A particle on a tree of seven sites with four leads

A particle hops with amplitude −1 along the bonds 1–2, 2–3, 2–4, 4–5, 5–6, 6–7, and along semi-infinite chains: one at site 2, one at site 3 and two at site 5. The graph's sites have energies ε, and the chains' sites 0. Is the bottom of the spectrum, E₀, a bound state below the band edge −2?
  (a) ε = (0, 1, 0, 0, 0, 0, 0)
  (b) ε = (0, 0, 1, 1, 2, 1, 0)
  (c) ε = (0, 0, 0, 0, 0, 0, 0)
  (d) ε = (0, 0, 1, 1, 0, 1, 0)

Bounds are rounded outwards (lower ones down, upper ones up). Percentages come from the rounded numbers as printed.

(a) No hopping is positive, so for any positive ψ, H minus the ratios Hψ/ψ is a sum of squares. The least ratio is therefore a lower bound, even if ψ is not normalizable. Let ψ change by a factor x with each step out along a chain, where the ratio is then −x − 1/x. With x = 7/12 and ψ = (5, 11, 7, 18, 30, 16, 7), Hψ on the graph is
  −11, 11 − 5 − 7 − 18 − 77/12 = −305/12, −11 − 49/12 = −181/12, −11 − 30 = −41, −18 − 16 − 35 = −69, −30 − 7 = −37, −16
The least ratio is −37/16 there and −193/84 outside, so E₀ ≥ −37/16 = −2.3125.

For an upper bound, take x = 3/5 and ψ = (1, 3, 2, 5, 9, 5, 2). A chain at site i has the amplitudes ψᵢx, ψᵢx², …, which add ψᵢ²x²/(1 − x²) to the squared norm and −2ψᵢ²x/(1 − x²) to the energy. Over the chains Σψᵢ² = 175, so ⟨H⟩ = [−2(3 + 6 + 15 + 45 + 45 + 10) + 9 − 175·(15/8)]/[149 + 175·(9/16)] = −9074/3959 ≤ −2.2919. As that is below −2, the particle binds.

Hence −2.3125 ≤ E₀ ≤ −2.2919, a gap of 7.1% of the trial state's binding energy (2.2919 − 2 = 0.2919). Numerically (uncertified) E₀ ≈ −2.2948, so the lower bound has 86% of the slack.

(b) With x = 3/4 and ψ = (12, 25, 11, 10, 5, 2, 1), Hψ is
  −25, −12 − 11 − 10 − 75/4 = −207/4, 11 − 25 − 33/4 = −89/4, 10 − 25 − 5 = −20, 10 − 10 − 2 − 15/2 = −19/2, 2 − 5 − 1 = −4, −2
The least ratio is −25/12 there and −25/12 outside, so E₀ ≥ −25/12 ≥ −2.0834.

For an upper bound, take x = 3/4 and ψ = (3, 6, 3, 2, 1, 0, 0). Over the chains Σψᵢ² = 47, so ⟨H⟩ = [−2(18 + 18 + 12 + 2) + 9 + 4 + 2 − 47·(24/7)]/[59 + 47·(9/7)] = −1723/836 ≤ −2.0610. As that is below −2, the particle binds.

Hence −2.0834 ≤ E₀ ≤ −2.0610, a gap of 37% of the trial state's binding energy (2.061 − 2 = 0.061). Numerically E₀ ≈ −2.0699, so the lower bound has 60% of the slack.

(c) With x = 6/11 and ψ = (11, 26, 14, 23, 29, 15, 7), Hψ is
  −26, −11 − 14 − 23 − 156/11 = −684/11, −26 − 84/11 = −370/11, −26 − 29 = −55, −23 − 15 − 348/11 = −766/11, −29 − 7 = −36, −15
The least ratio is −185/77 there and −157/66 outside, so E₀ ≥ −185/77 ≥ −2.4026.

For an upper bound, take x = 1/2 and ψ = (3, 7, 4, 6, 8, 4, 2). Over the chains Σψᵢ² = 193, so ⟨H⟩ = [−2(21 + 28 + 42 + 48 + 32 + 8) − 193·(4/3)]/[194 + 193·(1/3)] = −1846/775 ≤ −2.3819. As that is below −2, the particle binds.

Hence −2.4026 ≤ E₀ ≤ −2.3819, a gap of 5.4% of the trial state's binding energy (2.3819 − 2 = 0.3819). Numerically E₀ ≈ −2.3873, so the lower bound has 74% of the slack.

(d) With x = 7/11 and ψ = (11, 24, 10, 17, 30, 11, 5), Hψ is
  −24, −11 − 10 − 17 − 168/11 = −586/11, 10 − 24 − 70/11 = −224/11, 17 − 24 − 30 = −37, −17 − 11 − 420/11 = −728/11, 11 − 30 − 5 = −24, −11
The least ratio is −293/132 there and −170/77 outside, so E₀ ≥ −293/132 ≥ −2.2197.

For an upper bound, take x = 2/3 and ψ = (3, 7, 3, 5, 9, 3, 1). Over the chains Σψᵢ² = 220, so ⟨H⟩ = [−2(21 + 21 + 35 + 45 + 27 + 3) + 9 + 25 + 9 − 220·(12/5)]/[183 + 220·(4/5)] = −789/359 ≤ −2.1977. As that is below −2, the particle binds.

Hence −2.2197 ≤ E₀ ≤ −2.1977, a gap of 11% of the trial state's binding energy (2.1977 − 2 = 0.1977). Numerically E₀ ≈ −2.2010, so the lower bound has 85% of the slack.